Entropy of multiple bonds with restricted valence on the square lattice

Each edge of the infinite square lattice has a bond order from 0 to 3, and the four orders at a vertex must sum to 4, 5, 6 or 7. All such assignments have weight 1. Bound κ = lim Z^(1/N), where Z sums these weights on a rectangle of N vertices, with the outgoing edges free. The entropy per vertex is ln κ.

Bounds are rounded outwards (lower ones down, upper ones up), and the gaps between them come from the printed numbers.

Let λₙ and μₙ be the growth factors of Z per row on an open strip and on a cylinder, with rows of n vertices. Building Z column by column instead uses a matrix S that is symmetric, because the weights are mirror symmetric. Rayleigh's principle for S, with half of a strip as trial vector, gives κ^(n−m) ≥ λₙ/λₘ for even m < n, and tr Sⁿ gives κⁿ ≤ μₙ for even n (Calkin–Wilf).

Each growth factor is the top eigenvalue of a transfer matrix T, in which a row stands for the n edges that lead to the next. Rows equivalent under spatial symmetry form one class. Entry (i, j) sums the weights of all rows of class j that can follow one of class i. Rows that are forbidden, or that nothing can follow, are left out.

With no vertices a row is one free edge, so λ₀ = 4.
Strip of 1, on 0, 1, 2, 3: T = [6 10 12 12; 10 12 12 10; 12 12 10 6; 12 10 6 3] maps (26, 29, 27, 21) to (1022, 1142, 1056, 827), so 1056/27 ≤ λ₁ ≤ 827/21. Numerically, λ₁ ≈ 39.289.
Strip of 2, on 00, 01, 02, 03, 11, 12, 13, 22, 23, 33: T = [14 40 40 32 30 64 56 38 72 38; 20 50 48 38 32 66 56 36 66 32; 20 48 48 40 28 56 48 28 48 20; 16 38 40 39 20 38 36 16 27 10; 30 64 56 40 38 72 56 38 64 30; 32 66 56 38 36 66 48 32 50 20; 28 56 48 36 28 48 37 20 30 11; 38 72 56 32 38 64 40 30 40 14; 36 66 48 27 32 50 30 20 25 8; 38 64 40 20 30 40 22 14 16 5] maps (50, 52, 45, 33, 58, 53, 41, 52, 42, 36) to (19432, 20460, 17728, 12839, 22728, 20844, 16041, 20200, 16397, 14030), so 20200/52 ≤ λ₂ ≤ 17728/45. Numerically, λ₂ ≈ 391.63.
Cylinder of 2, joined both ways round, on 00, 01, 02, 03, 11, 12, 13, 22, 23, 33: T = [6 12 10 6 10 18 14 12 20 12; 6 15 12 7 9 19 14 10 19 9; 5 12 12 10 7 14 12 7 12 5; 3 7 10 12 4 7 9 3 5 2; 10 18 14 8 12 20 14 12 18 10; 9 19 14 7 10 19 12 9 15 6; 7 14 12 9 7 12 10 5 8 3; 12 20 14 6 12 18 10 10 12 6; 10 19 12 5 9 15 8 6 9 3; 12 18 10 4 10 12 6 6 6 3] maps (46, 46, 36, 22, 53, 47, 33, 48, 38, 35) to (4914, 4901, 3826, 2326, 5616, 4977, 3510, 5066, 4057, 3741), so 5066/48 ≤ μ₂ ≤ 3741/35. Numerically, μ₂ ≈ 106.27.

Each eigenvalue lies between a Rayleigh quotient and the largest ratio (Tv)ᵢ/vᵢ of a positive vector (Collatz–Wielandt), and what follows uses those enclosures unrounded, or the exact values. The table takes the best m, and gives the least gap so far in ln κ over the entropy, Δ ≈ 2.30 per vertex. The time at n = 5 includes finding μ₅.
n | m | κ ≥ | κ ≤ | gap/Δ | time
1 | 0 | 9.8222 | – | – | <0.01 s
2 | 0 | 9.8948 | 10.3089 | 1.8% | <0.01 s
3 | 2 | 9.9716 | – | 1.4% | <0.01 s
4 | 2 | 9.9724 | 9.9902 | 0.078% | 0.01 s
5 | 4 | 9.9733 | – | 0.074% | 0.04 s
6 | 4 | 9.9733 | 9.9748 | 0.0065% | 0.1 s
7 | 6 | 9.9733 | – | 0.0065% | 0.1 s
8 | 6 | 9.97335 | 9.97351 | 0.00070% | 4 s
9 | 8 | 9.97335 | – | 0.00070% | 4 s

Parity matters here: μ₃^(1/3) = 9.905 is below κ. The trial vector may also weight the states 0, 1, 2, 3 along each side of the strip: (13, 15, 14, 11) lifts √(λ₂/λ₀) from 9.8948 to 9.9507, and (4, 10, 5, 5) lifts √(λ₄/λ₂) from 9.97245 to 9.97332.

Altogether 9.97335 ≤ κ ≤ 9.97351, so 2.299916 ≤ ln κ ≤ 2.299933. With activities exp(∓0.01/2) for state 3, μ₈ gives κ ≤ 9.95616 and κ ≤ 9.99093. By convexity, with κ ≥ 9.97335, its share ρ of the edges obeys 0.1725 ≤ ρ ≤ 0.1762.